Confining the equilibrium size of ¹A₁g in two electrons on seven charges 1/2 (centred hexagon)

Two electrons move in the continuum around fixed point charges: X(2), X(3), X(4), X(5), X(6) and X(7) go round a regular hexagon, at a distance R from X(1) at its centre. In atomic units Ĥ = h₁ + h₂ + 1/r₁₂ + C/R, with h = −∇²/2 − (1/2)/r_X(1) − (1/2)/r_X(2) − (1/2)/r_X(3) − (1/2)/r_X(4) − (1/2)/r_X(5) − (1/2)/r_X(6) − (1/2)/r_X(7). Here C/R is the centres' exact repulsion, so C is 12·(1/4)/1 + 6·(1/4)/1.732 + 3·(1/4)/2 ≈ 4.241. The point group is D6h, with X(1) at (0, 0, 0)R and X(2) at (1.00, 0, 0)R and the others placed by symmetry. E(R) is the lowest level in ¹A₁g (totally symmetric). Where is its minimum, with the shape held fixed?

Bounds are rounded outwards (lower ones down, upper ones up), C is rounded down in the bound for small R, and each chord's constant term comes from its rounded slope. Gaps and percentages come from the printed numbers, and the gaps are rounded up.

At each size, h is replaced by certified lower bounds on its levels, and 1/r₁₂ by the smaller (Q r₁₂ Q)⁻¹ on a set Q of orbital pairs. That is Bazley's lower bound on E, and it also gives a ρ below the next level. A normalized ψ of K correlated Gaussians gives the upper bound λ, with residual r = (Ĥ − λ)ψ. For a shift c that makes Ĥ + c positive, (Ĥ − E)(Ĥ − ρ)/(Ĥ + c) ≥ 0. This weighted form of Temple's inequality puts E within the gap μ(ρ + c)/(ρ − λ) of λ, for a certified μ ≥ ⟨r|(Ĥ + c)⁻¹|r⟩, rounded up far enough to cover the rounding of λ. An uncertified scan with a small basis locates the well and guides the choice of sizes. At R = 2.83, where ρ = −0.103 and c = 1.432:

K | λ | weighted gap
8 | −0.4327 | 0.00311·1.329/0.3297 ≤ 0.0126
16 | −0.43361 | 0.000722·1.329/0.33061 ≤ 0.00291
32 | −0.433861 | 9.01×10⁻⁵·1.329/0.330861 ≤ 0.000362
64 | −0.4338904 | 1.09×10⁻⁵·1.329/0.3308904 ≤ 0.0000438
128 | −0.43389399 | 1.08×10⁻⁶·1.329/0.33089399 ≤ 0.00000434

The well's lowest upper bound is U = −0.43389399, at R = 2.83. Other sizes, each with its own c, can do with fewer Gaussians where they lie well above that:

R | Bazley | ρ | K | λ | weighted gap | best lower bound L | seconds
1.4 | −0.2310 | 0.596 | 8 | −0.2115 | 0.00326·2.867/0.8075 ≤ 0.0116 | −0.2231 | 12
2.45 | −0.4362 | 0.044 | 32 | −0.427932 | 9.81×10⁻⁵·1.583/0.471932 ≤ 0.000330 | −0.428262 | 21
2.76 | −0.4394 | −0.087 | 128 | −0.43374154 | 9.70×10⁻⁷·1.367/0.34674154 ≤ 0.00000383 | −0.43374537 | 170
2.812 | −0.4393 | −0.098 | 128 | −0.43388663 | 1.11×10⁻⁶·1.344/0.33588663 ≤ 0.00000445 | −0.43389108 | 140
2.83 | −0.4392 | −0.103 | 128 | −0.43389399 | 1.08×10⁻⁶·1.329/0.33089399 ≤ 0.00000434 | −0.43389833 | 170
2.844 | −0.4392 | −0.105 | 128 | −0.43388530 | 1.13×10⁻⁶·1.334/0.32888530 ≤ 0.00000459 | −0.43388989 | 190
2.9 | −0.4389 | −0.107 | 128 | −0.43373083 | 1.14×10⁻⁶·1.321/0.32673083 ≤ 0.00000461 | −0.43373544 | 170
3.25 | −0.4336 | −0.160 | 32 | −0.429354 | 0.000104·1.226/0.269354 ≤ 0.000474 | −0.429828 | 23
5.5 | −0.3675 | −0.247 | 8 | −0.3637 | 0.00361·1.072/0.1167 ≤ 0.0332 | −0.3675 | 15
12 | −0.2687 | −0.250 | 8 | −0.2649 | 0.00280·1.387/0.0149 ≤ 0.2607 | −0.2687 | 26
25 | −0.2755 | −0.277 | 32 | −0.243 | no bound | −0.2755 | 29

Scaling lengths by R turns R²Ĥ into a kinetic energy plus R times a fixed potential, so R²E is concave and lies above its chords. Between sizes a and b, R²(E − U) is therefore at least its own chord less |U|(R − a)(b − R). Give each size with L > U the reach w = R√((L − U)/|U|), rounded down. By Cauchy–Schwarz, E stays above U between two sizes whose reaches add up to more than the step between them:

R | L − U | w | w + next w, against the step
1.4 | 0.21079399 | 0.975 | 1.254 > 1.05
2.45 | 0.00563199 | 0.279 | 0.33 > 0.31
2.76 | 0.00014862 | 0.051 | 0.05828 > 0.052
2.812 | 0.00000291 | 0.00728 | —
2.83 | −0.00000434 | no reach | —
2.844 | 0.00000410 | 0.00874 | 0.06414 > 0.056
2.9 | 0.00015855 | 0.0554 | 0.3694 > 0.35
3.25 | 0.00406599 | 0.314 | 2.464 > 2.25
5.5 | 0.06639399 | 2.15 | 9.55 > 6.5
12 | 0.16519399 | 7.4 | 22.5 > 13
25 | 0.15839399 | 15.1 | —

For small R, uniting the centres and dropping the electrons' repulsion (1s², charge 7/2) gives E ≥ −12.25 + 4.241/R, which is at least 1.88 up to R = 0.3. Its reach there is 0.692, and 1.667 > 1.1 joins it to R = 1.4. Over R ≤ 25, then, E is lowest between R = 2.812 and 2.844 (±0.57%), which proves a local minimum. The chords there, rounded down to R²E ≥ 3.46195885 − 2.45123929R and 3.47844001 − 2.45706302R, keep E above −0.4338999 and −0.4338985, so that minimum is in [−0.4338999, −0.43389399]. Reaching R = 12 from there costs at least 0.16519399. The minimum is between 0.18389399 and 0.1838999 below separated centres with one 1s electron on a charge 1/2 and one 1s electron on another charge 1/2 (−1/8 − 1/8 = −0.25), a depth known to ±0.0016%. Other ways of breaking up, or of changing shape, may lie lower. Bazley's bounds alone first exceed U at R = 1.4 and 3.25, going outwards.